Temple's bound for BeHe₂H₂⁹⁺ as a piece of the face-centred cubic lattice

Nuclei 1–5, of charges 4, 1, 2, 1, 2, are fixed at (0,1,1), (1,0,1), (1,1,0), (2,2,0) and (3,2,1), in units of 1/√2. An electron in ℝ³, at distances r₁, …, r₅ from them, has H = −½Δ − 4/r₁ − 1/r₂ − 2/r₃ − 1/r₄ − 2/r₅ in atomic units. We enclose its ground energy E from a trial function's mean ⟨H⟩ and variance σ².

Bounds are rounded outwards (lower ones down, upper ones up), and gaps come from the printed numbers. Each basis's ⟨H⟩ and Eckart's numerator are rounded up, and ρ and Eckart's denominator down.

The point group is C₁, and no two sites are equivalent. The distances, which the sums use unrounded, are
site | to 1 | to 2 | to 3 | to 4 | to 5 | others' charge/distance, summed | ⟨H⟩ in its 1s orbital
1 | 0 | 1 | 1 | 1.73 | 2.24 | 4.47 | −12.5
2 | 1 | 0 | 1 | 1.73 | 2 | 7.58 | −6.35
3 | 1 | 1 | 0 | 1 | 1.73 | 7.15 | −8.82
4 | 1.73 | 1.73 | 1 | 0 | 1 | 6.89 | −6.06
5 | 2.24 | 2 | 1.73 | 1 | 0 | 4.44 | −6.38

If ρ is at most the next level, then ⟨(H−E)(H−ρ)⟩ ≥ 0, so E ≥ ⟨H⟩ − σ²/(ρ − ⟨H⟩) once ⟨H⟩ < ρ. Birman–Schwinger with N Sturmian shells on each of the 5 sites and a bounded tail certifies these floors under the first three levels:
N | lowest | second | third | time
2 | −18.1 | −11.3 | −11.0 | 30 ms
4 | −14.2 | −9.05 | −7.29 | 60 ms
6 | −13.2 | −8.74 | −6.90 | 0.2 s
8 | −12.9 | −8.65 | −6.84 | 1.3 s
9 | −12.81 | −8.619 | −6.820 | 2.7 s
So take ρ = −8.62.

As a first trial function u, add up
3e^(−1.5r₁²) + 10e^(−12r₁²);
e^(−12r₃²).
With T = −½Δ and V = T − H, normalized u has ⟨T⟩ = 6.31, ⟨V⟩ = 18.25, ‖Tu‖² = 133.3, 2⟨Tu,Vu⟩ = 413.8 and ⟨V²⟩ = 496.3. So ⟨H⟩ is in [−11.94, −11.93] and σ² = ‖Hu‖² − ⟨H⟩² ≈ 133.3 − 413.8 + 496.3 − 142.5, from unrounded integrals, is at most 73.3, which gives E ≥ −11.94 − 73.3/3.31 ≥ −34.1.

Now give each site Gaussians with exponents 0.3×2.5ʲ, j = 0–31 for s, 1–10 for p, 1–6 for d and 2–4 for f; the interval integrals take 9.3 s. Temple uses the Ritz vector, and Lehmann's bound is Temple's maximized over the basis, which grows in j or in angular momentum, whichever gives the smaller σ². The split is the percentage of σ² within 0.03 of a site, from 0.03 to 0.3, and beyond 0.3 (uncertified).
basis | size | ⟨H⟩ | σ² ≤ | split | Temple | Lehmann | its gap/(−E)
s, j≤3 | 20 | −11.65 | 57.6 | 35/55/10 | −30.7 | −21.7 | 80%
s, j≤6 | 35 | −12.50 | 49.8 | 84/15/1 | −25.4 | −18.1 | 44%
s, j≤10 | 55 | −12.52 | 10.8 | 93/2/5 | −15.3 | −14.6 | 17%
s, j≤15 | 80 | −12.529 | 1.66 | 64/6/30 | −12.96 | −12.94 | 3.3%
s, j≤20 | 105 | −12.529 | 0.707 | 16/14/70 | −12.71 | −12.67 | 1.1%
sp, j≤20 | 255 | −12.5852 | 0.163 | 68/5/27 | −12.627 | −12.623 | 0.30%
sp, j≤25 | 280 | −12.5852 | 0.0657 | 20/14/66 | −12.602 | −12.598 | 0.10%
spd, j≤25 | 430 | −12.58719 | 0.0140 | 79/4/17 | −12.5908 | −12.5905 | 0.026%
spd, j≤31 | 460 | −12.587190 | 0.00398 | 26/14/60 | −12.58820 | −12.58798 | 0.0063%
spdf, j≤31 | 565 | −12.587235 | 0.00152 | 49/10/41 | −12.58762 | −12.58759 | 0.0028%
In the last row Temple's bound is 0.00152/3.97 ≈ 0.00038 under ⟨H⟩, and beats the Sturmian floor −12.81.

Raising the top exponent from 2861 to 279397 divides σ² by 6.5 and lifts Temple's bound by 2.3, while the unrounded ⟨H⟩ moves by 0.0001. A missing cusp costs variance in proportion to (charge × ψ)² at the site. The best ψ has |ψ| = 4.4 at {1}, |ψ| = 0.17 at {2}, |ψ| = 0.36 at {3}, |ψ| = 0.021 at {4} and |ψ| = 0.0043 at {5}, which, counting every site, predicts shares of 100%, <1%, <1%, <1% and <1%; within 0.03 of the sites, the row s, j≤10 has 100%, <1%, <1%, <1% and <1%. In the row s, j≤6, Lehmann's vector cuts Temple's error, measured from −12.587235, 2.3-fold although only 45% of it is the wanted state; 49% is the last row's second Ritz state, at −8.56.

Leaving out some of the 565 functions moves the two unrounded bounds as follows:
left out | ⟨H⟩ rises by | Lehmann falls by
j>10 | 0.00013 | 0.92
exponents up to 0.75 | 0.00022 | 0.00051
p | 0.014 | 0.022
d | 0.0014 | 0.0060
f | 4.5×10⁻⁵ | 0.00039
those on {1} | 1.6 | 1.3
those on {2} | 0.00054 | 0.0043
those on {3} | 0.0069 | 0.0061
those on {4} | 9.8×10⁻⁶ | 7.5×10⁻⁵
those on {5} | 1.4×10⁻⁶ | 8.9×10⁻⁶

With ρ = −11.3 from N = 2, Temple's last gap would be 0.0012 in place of 0.00038. Lehmann's method with two levels under ρ = −6.82 gives E ≥ −12.58748. Its floor for the second level, with the second Ritz value, puts that level in [−8.55826, −8.55795], which is [4.02897, 4.02953] above E. By Eckart's inequality, at most (⟨H⟩ − E)/(ρ − E) ≤ 0.00025/3.96 ≤ 6.4×10⁻⁵ of the last Ritz vector's squared norm lies outside the true state. Altogether −12.58748 ≤ E ≤ −12.587235.